Chiral two-photon Rabi model with a Kerr term: which of two sectors lies lower

A doublet (σz = ±1, σ₊ = σ₋† = |↑⟩⟨↓|) couples to untruncated oscillators a and b. In units of a's quantum,
H = a†a + b†b + 2.5σz + 0.05a†²a² + 0.3(a²σ₊ + a†²σ₋) + 0.3(b†²σ₊ + b²σ₋).
E₁ is the lowest energy among the states that H connects to |0,0,↑⟩ (no quanta in a, none in b), and E₂ the same for |1,0,↓⟩. Enclose E₂ − E₁.

Bounds are rounded outwards (lower ones down, upper ones up), and pivots are rounded down. Gaps come from the printed numbers.

First sector. b²σ₋ annihilates |0,0,↑⟩, and a†²σ₋ and b†²σ₊ alternately generate |0,0,↑⟩, |2,0,↓⟩, |2,2,↑⟩, |4,2,↓⟩, |4,4,↑⟩, …. In this chain d(n) = ⟨n|H|n⟩ and β(n) = ⟨n−1|H|n⟩², counting sites from 0.
|2j,2j,↑⟩: d(2j) = 2j + 2j + 2.5 + 0.05(2j)(2j−1) = 0.2j² + 3.9j + 2.5, β(2j) = 0.09(2j)(2j−1).
|2j+2,2j,↓⟩: d(2j+1) = (2j+2) + 2j − 2.5 + 0.05(2j+2)(2j+1) = 0.2j² + 4.3j − 0.4, β(2j+1) = 0.09(2j+2)(2j+1).
Thus d = 2.5, −0.4, 6.6, 4.1, 11.1, 9, 16, 14.3, … and β = 0, 0.18, 0.18, 1.08, 1.08, 2.7, 2.7, 5.04, ….

Second sector. a²σ₊ annihilates |1,0,↓⟩, and b†²σ₊ and a†²σ₋ alternately generate |1,0,↓⟩, |1,2,↑⟩, |3,2,↓⟩, |3,4,↑⟩, |5,4,↓⟩, ….
|2j+1,2j,↓⟩: d(2j) = (2j+1) + 2j − 2.5 + 0.05(2j+1)(2j) = 0.2j² + 4.1j − 1.5, β(2j) = 0.09(2j+1)(2j).
|2j+1,2j+2,↑⟩: d(2j+1) = (2j+1) + (2j+2) + 2.5 + 0.05(2j+1)(2j) = 0.2j² + 4.1j + 5.5, β(2j+1) = 0.09(2j+2)(2j+1).
Thus d = −1.5, 5.5, 2.8, 9.8, 7.5, 14.5, 12.6, 19.6, … and β = 0, 0.18, 0.54, 1.08, 1.8, 2.7, 3.78, 5.04, ….

In the second sector, ψ = (50, −3, 1) has Σψ² = 2510 and Σdψ² = −3750 + 49.5 + 2.8 = −3697.7, and the links subtract 2(150√0.18 + 3√0.54) ≥ 131.6, so ⟨H⟩ ≤ (−3697.7 − 131.6)/2510 ≤ −1.525. For any weight q > 0, a link can lower the energy by at most qψ(n)² + (β/q)ψ(n−1)², by a completed square. So H ≥ diag R, with R(n) = d(n) − q(n) − β(n+1)/q(n+1) and q(0) = 0. In the first sector, q(2j) = 2j and q(2j+1) = 2j+2 give
R(2j) = 0.2j² + 3.9j + 2.5 − 2j − 0.09(2j+1) = 0.2j² + 1.72j + 2.41,
R(2j+1) = 0.2j² + 4.3j − 0.4 − (2j+2) − 0.09(2j+1) = 0.2j² + 2.12j − 2.49.
Beyond site 3, R(n) ≥ R(5) = 2.55 ≥ x = −0.488, so there the pivots of H − x, eliminated inwards by p(n) = d(n) − x − β(n+1)/p(n+1), are at least q(n). From q(4) = 4, rounding down:
p(3): 4.588 − 1.08/4 → 4.318
p(2): 7.088 − 1.08/4.318 → 6.837
p(1): 0.088 − 0.18/6.837 → 0.061
p(0): 2.988 − 0.18/0.061 → 0.037
All are positive, so E₁ ≥ −0.488 > −1.525 ≥ E₂.

Conversely, for E₁, ψ = (7, −50, 3, −1) has Σψ² = 2559 and Σdψ² = 122.5 − 1000 + 59.4 + 4.1 = −814, and the links subtract 2(350√0.18 + 150√0.18 + 3√1.08) ≥ 430.4, so ⟨H⟩ ≤ (−814 − 430.4)/2559 ≤ −0.486. For E₂, q(2j) = 1.25(2j+1) and q(2j+1) = 1.25(2j+2) give, for n ≥ 1,
R(2j) = 0.2j² + 4.1j − 1.5 − 1.25(2j+1) − 0.072(2j+1) = 0.2j² + 1.456j − 2.822,
R(2j+1) = 0.2j² + 4.1j + 5.5 − 1.25(2j+2) − 0.072(2j+2) = 0.2j² + 1.456j + 2.856.
Beyond site 3, R(n) ≥ R(4) = 0.89 ≥ x = −1.528, and from q(4) = 6.25:
p(3): 11.328 − 1.8/6.25 → 11.04
p(2): 4.328 − 1.08/11.04 → 4.23
p(1): 7.028 − 0.54/4.23 → 6.9
p(0): 0.028 − 0.18/6.9 → 0.001
Hence 1.037 ≤ E₁ − E₂ ≤ −0.486 + 1.528 = 1.042.

With more digits, and the two gaps' sum relative to the splitting of about 1.04:
last site kept | E₁ | E₂ | both gaps/splitting | decided | time
1 | [−0.550, −0.460] | [−1.52616, −1.52562] | 0.087 | yes | 7 ms
2 | [−0.48668, −0.48569] | [−1.526107, −1.526082] | 9.8e-4 | yes | 6 ms
3 | [−0.486599, −0.486543] | [−1.52609309, −1.52609279] | 5.4e-5 | yes | 8 ms
So −1.039551 ≤ E₂ − E₁ ≤ −1.039493 from the last row, against −1.1 without the coupling. The last row's upper states have ⟨a†a⟩ ≈ 1.96, ⟨b†b⟩ ≈ 0.00787 and ⟨σz⟩ ≈ −0.953, against ⟨a†a⟩ ≈ 1.00, ⟨b†b⟩ ≈ 0.00777 and ⟨σz⟩ ≈ −0.992 (uncertified).

With the couplings scaled by λ:
λ | E₂ − E₁
0.25 | [−1.10, −1.09]
0.5 | [−1.09, −1.08]
0.75 | [−1.07, −1.06]
1 | [−1.04, −1.03]
1.25 | [−1.01, −1.00]
1.5 | [−0.968, −0.967]
2 | [−0.874, −0.873]